Local energies of the XY Kondo necklace

Each cell n ∈ ℤ has two spins ½, with Pauli matrices (Xₙ, Yₙ, Zₙ) and (X′ₙ, Y′ₙ, Z′ₙ), and

H = Σₙ [XₙXₙ₊₁ + YₙYₙ₊₁ + 0.25 (XₙX′ₙ + YₙY′ₙ + ZₙZ′ₙ)].

Bound the ground-state energy per cell, e, by Barta's inequality with Jastrow functions.

Bounds are rounded outwards (lower ones down, upper ones and ⟨H⟩ up). Gaps come from the printed bounds.

Turning sites 1, 2′, 3, 4′, … by π about z leaves no positive off-diagonal element. The ground state is then nonnegative, so for any ψ > 0, e is an average of the local energy Hψ/ψ per cell over configurations, and at least its minimum. A pattern lists the sites in the order 1, 1′, 2, … and repeats.

For ψ = 1 the local energy is 0.25 on ↑↑, −0.75 on ↑↓, −0.25 on ↑↑↑↓, −2.25 on ↑↑↓↑, −2.75 on ↑↓↓↑ and −25/12 on ↑↓↑↓↓↑, and a search of all patterns finds nothing lower than −2.75.

For ψ = Πₙ u^((1/2) Z′ₙZₙ₊₁), lowering Zₙ and raising Zₙ₊₁ multiplies ψ by u^(−Z′ₙ₋₁ + Z′ₙ); lowering Zₙ and raising Z′ₙ, by u^(−Z′ₙ₋₁ + Zₙ₊₁) (with the values before the move).

pattern | local energy | at u = 10/9
↑↑ | 0.25 | 0.2500
↑↓ | −0.25 − 0.5u² | −0.8673
↑↑↑↓ | −0.25 | −0.2500
↑↑↓↑ | −2.25 | −2.2500
↑↑↓↓ | 0.25 − 2u² | −2.2191
↑↓↓↑ | −0.25 − 2.5u⁻² | −2.2750
↑↑↓↓↑↓↓↑ | −1.125 − 0.625u⁻² − 0.5u² | −2.2485

Each piece of the local energy depends on at most four consecutive spins, so a configuration is a path through overlapping words, and the lowest is a cycle. The table shows a few, including the lowest from a search of them all, the pattern ↑↓↓↑, so e ≥ −2.275.

For ψ = Πₙ u^((1/2) ZₙZ′ₙ) v^((1/2) ZₙZₙ₊₁), lowering Zₙ and raising Zₙ₊₁ multiplies ψ by u^(−Z′ₙ + Z′ₙ₊₁) v^(−Zₙ₋₁ + Zₙ₊₂); lowering Zₙ and raising Z′ₙ, by v^(−Zₙ₋₁ − Zₙ₊₁).

pattern | local energy | at u = 6/7, v = 6/7
↑↑ | 0.25 | 0.2500
↑↓ | −0.25 − 0.5v⁻² | −0.9306
↑↑↑↓ | −0.25v⁻² | −0.3403
↑↑↓↑ | −2.25v² | −1.6531
↑↑↓↓ | 0.25 − 2u⁻²v² | −1.7500
↑↓↓↑ | −0.25 − 0.5v² − 2u²v² | −1.6969
↑↑↓↑↓↑ | −1.75 | −1.7500
↑↓↑↓↓↑↓↑ | −0.75 − u²v⁻² | −1.7500

With words of seven spins, the search finds no cycle below the pattern ↑↑↓↓, so e ≥ −1.75.

A matrix-product state of bond dimension 32 gives e ≤ −1.530. Each row below optimizes one factor for every product of z components of its type and of even degree. Distances count places in the order above. The factors printed above were simplified, so a row of the same type can do better. A gap is the distance to −1.530 as a fraction of |e| ≈ 1.530.

products | factors | e ≥ | gap | some lowest patterns | ⟨H⟩ in ψ | time
pairs, distance ≤ 1 | 2 | −2.25001 | 47% | ↑↑↓↓, ↑↓↓↑, ↑↑↓↓↑↓↓↑ | −1.234 | 0.01 s
pairs, distance ≤ 2 | 4 | −1.725 | 13% | ↑↑↓↓, ↑↓↓↑, ↑↓↑↓↓↑↓↑ | −1.424 | 0.03 s
pairs, distance ≤ 3 | 6 | −1.721 | 12% | ↑↑↓↓, ↑↓↓↑, ↑↑↓↑↓↑ | −1.427 | 0.03 s
pairs, distance ≤ 4 | 8 | −1.670 | 9.2% | ↑↑↓↓, ↑↓↓↑, ↑↑↑↑↓↓↓↓ | −1.465 | 0.08 s
pairs, distance ≤ 5 | 10 | −1.669 | 9.1% | ↑↑↓↓, ↑↓↓↑, ↑↑↑↑↓↓↓↓ | −1.463 | 0.2 s
pairs, distance ≤ 6 | 12 | −1.636 | 6.9% | ↑↓↓↑, ↑↑↑↑↓↓↓↓, ↑↑↑↑↓↓↓↑↓↓ | not computed | 1 s
degree ≤ 4, distance ≤ 3 | 8 | −1.718 | 12% | ↑↑↓↓, ↑↓↓↑, ↑↑↓↑↓↑ | −1.431 | 0.07 s
degree ≤ 4, distance ≤ 4 | 16 | −1.652 | 8.0% | ↑↑↓↓, ↑↓↓↑, ↑↑↑↓↓↑↓↓ | −1.486 | 0.3 s

So local energies and that state give −1.636 ≤ e ≤ −1.530. The lower bound comes from the optimized factors of the row “pairs, distance ≤ 6”, by a separate certificate that is not printed. For comparison, locally translation-invariant density matrices on eight spins give e ≥ −1.597 (0.8 s), a gap of 0.067, which is 1.6 times narrower than the 0.106 of local energies. Altogether, with those density matrices, −1.597 ≤ e ≤ −1.530.